Power iteration with two-sided bounds for the spin-1/2 XXZ model on a graph of seven sites and nine bonds

The bonds ⟨ij⟩ are 1–2, 1–3, 1–4, 2–3, 2–4, 3–4, 4–5, 5–6, 5–7. H = Σ J [Δ SᵢᶻSⱼᶻ − SᵢˣSⱼˣ − SᵢʸSⱼʸ], in the sector whose total Sᶻ is N below its maximum. Enclose the lowest eigenvalue E₀ for
  (a) N = 2; J = 4; Δ = −1/2
  (b) N = 2; J = 4; Δ = 1
  (c) N = 2; J = 16 on 5–6, 5–7, 8 on 1–2, 1–3, 2–3 and 4 elsewhere; Δ = 2

Bounds are rounded outwards (lower ones down, upper ones up). Percentages come from the rounded numbers as printed.

(a) No off-diagonal element is positive, so by Perron–Frobenius some ground state is nonnegative and has every symmetry. Up to the site permutations (1 2 3), (1 2) and (6 7), the amplitudes (with their weights) are ψ₁ on ↓↓↑↑↑↑↑ (3), ψ₂ on ↓↑↑↓↑↑↑ (3), ψ₃ on ↓↑↑↑↓↑↑ (3), ψ₄ on ↓↑↑↑↑↓↑ (6), ψ₅ on ↑↑↑↓↓↑↑ (1), ψ₆ on ↑↑↑↓↑↓↑ (2), ψ₇ on ↑↑↑↑↓↓↑ (2), ψ₈ on ↑↑↑↑↑↓↓ (1). The weight w counts the configurations that share an amplitude. H is symmetric for the squared norm Σ wψ², and ⟨H⟩ = Σ wψ(Hψ)/Σ wψ². On the amplitudes, H acts as
  (Hψ)₁ = −(9/2)ψ₁ − 4ψ₂
  (Hψ)₂ = −4ψ₁ − (7/2)ψ₂ − 2ψ₃
  (Hψ)₃ = −2ψ₂ − (5/2)ψ₃ − 4ψ₄ − 2ψ₅
  (Hψ)₄ = −2ψ₃ − (9/2)ψ₄ − 2ψ₆
  (Hψ)₅ = −6ψ₃ + (1/2)ψ₅ − 4ψ₆
  (Hψ)₆ = −6ψ₄ − 2ψ₅ + (1/2)ψ₆ − 2ψ₇
  (Hψ)₇ = −2ψ₆ − (5/2)ψ₇ − 2ψ₈
  (Hψ)₈ = −4ψ₇ − (5/2)ψ₈

For any positive ψ, E₀ lies between the least and the greatest ratio Hψ/ψ (Collatz–Wielandt), taken entry by entry. A well-chosen constant minus H amplifies the ground state. Apply 2 − H repeatedly, removing common factors. Each row gives valid bounds, rounded outwards, with the first entry that sets each, and the best are kept:
ψ | Hψ | least ratio | greatest ratio
(1, 1, 1, 1, 1, 1, 1, 1) | (−17/2, −19/2, −21/2, −17/2, −19/2, −19/2, −13/2, −13/2) | −10.5000 (ψ₃) | −6.5000 (ψ₇)
(21, 23, 25, 21, 23, 23, 17, 17) | (−373/2, −429/2, −477/2, −381/2, −461/2, −389/2, −245/2, −221/2) | −10.0218 (ψ₅) | −6.5000 (ψ₈)
(457, 521, 577, 465, 553, 481, 313, 289) | (−8281/2, −9611/2, −10901/2, −8417/2, −10219/2, −8563/2, −4645/2, −3949/2) | −9.4463 (ψ₃) | −6.8321 (ψ₈)
The last ψ has ⟨H⟩ = −86666049/2/4784997 ≤ −9.0560.

Hence −9.4463 ≤ E₀ ≤ −9.0560, a gap of 6.0% of the trial energy's depth below the best unsymmetrized configuration (at −5/2). Numerically (uncertified) E₀ ≈ −9.1250, so the lower bound has 82% of the slack.

(b) Now
  (Hψ)₁ = −3ψ₁ − 4ψ₂
  (Hψ)₂ = −4ψ₁ − 5ψ₂ − 2ψ₃
  (Hψ)₃ = −2ψ₂ − 7ψ₃ − 4ψ₄ − 2ψ₅
  (Hψ)₄ = −2ψ₃ − 3ψ₄ − 2ψ₆
  (Hψ)₅ = −6ψ₃ − ψ₅ − 4ψ₆
  (Hψ)₆ = −6ψ₄ − 2ψ₅ − ψ₆ − 2ψ₇
  (Hψ)₇ = −2ψ₆ + 5ψ₇ − 2ψ₈
  (Hψ)₈ = −4ψ₇ + 5ψ₈

Apply 3 − H repeatedly:
ψ | Hψ | least ratio | greatest ratio
(1, 1, 1, 1, 1, 1, 1, 1) | (−7, −11, −15, −7, −11, −11, 1, 1) | −15.0000 (ψ₃) | 1.0000 (ψ₇)
(5, 7, 9, 5, 7, 7, 1, 1) | (−43, −73, −111, −47, −89, −53, −11, 1) | −12.7143 (ψ₅) | 1.0000 (ψ₈)
(29, 47, 69, 31, 55, 37, 7, 1) | (−275, −489, −811, −305, −617, −347, −41, −23) | −23.0000 (ψ₈) | −5.8571 (ψ₇)
(181, 315, 509, 199, 391, 229, 31, 13) | (−1803, −3317, −5771, −2073, −4361, −2267, −329, −59) | −11.3380 (ψ₃) | −4.5384 (ψ₈)
The last ψ has ⟨H⟩ = −18165675/1670661 ≤ −10.8733.

Hence −11.3380 ≤ E₀ ≤ −10.8733, a gap of 5.9% of the trial energy's depth below the best unsymmetrized configuration (at −3). Numerically E₀ ≈ −10.9200, so the lower bound has 90% of the slack.

(c) Now
  (Hψ)₁ = 4ψ₁ − 4ψ₂
  (Hψ)₂ = −4ψ₁ − 2ψ₃
  (Hψ)₃ = −2ψ₂ − 28ψ₃ − 16ψ₄ − 2ψ₅
  (Hψ)₄ = −8ψ₃ − 8ψ₄ − 2ψ₆
  (Hψ)₅ = −6ψ₃ − 8ψ₅ − 16ψ₆
  (Hψ)₆ = −6ψ₄ − 8ψ₅ + 4ψ₆ − 2ψ₇
  (Hψ)₇ = −2ψ₆ + 16ψ₇ − 8ψ₈
  (Hψ)₈ = −16ψ₇ + 4ψ₈

Apply 10 − H repeatedly:
ψ | Hψ | least ratio | greatest ratio
(1, 1, 1, 1, 1, 1, 1, 1) | (0, −6, −48, −18, −30, −12, 6, −12) | −48.0000 (ψ₃) | 6.0000 (ψ₇)
(5, 8, 29, 14, 20, 11, 2, 11) | (−12, −78, −1092, −366, −510, −204, −78, 12) | −39.0000 (ψ₇) | 1.0910 (ψ₈)
(31, 79, 691, 253, 355, 157, 49, 49) | (−192, −1506, −24264, −7866, −9498, −3828, 78, −588) | −35.1144 (ψ₃) | 1.5919 (ψ₇)
The last ψ has ⟨H⟩ = −67209588/2020629 ≤ −33.2617.

Hence −35.1144 ≤ E₀ ≤ −33.2617, a gap of 14% of the trial energy's depth below the best unsymmetrized configuration (at −20). Numerically E₀ ≈ −33.8257, so the lower bound has 70% of the slack.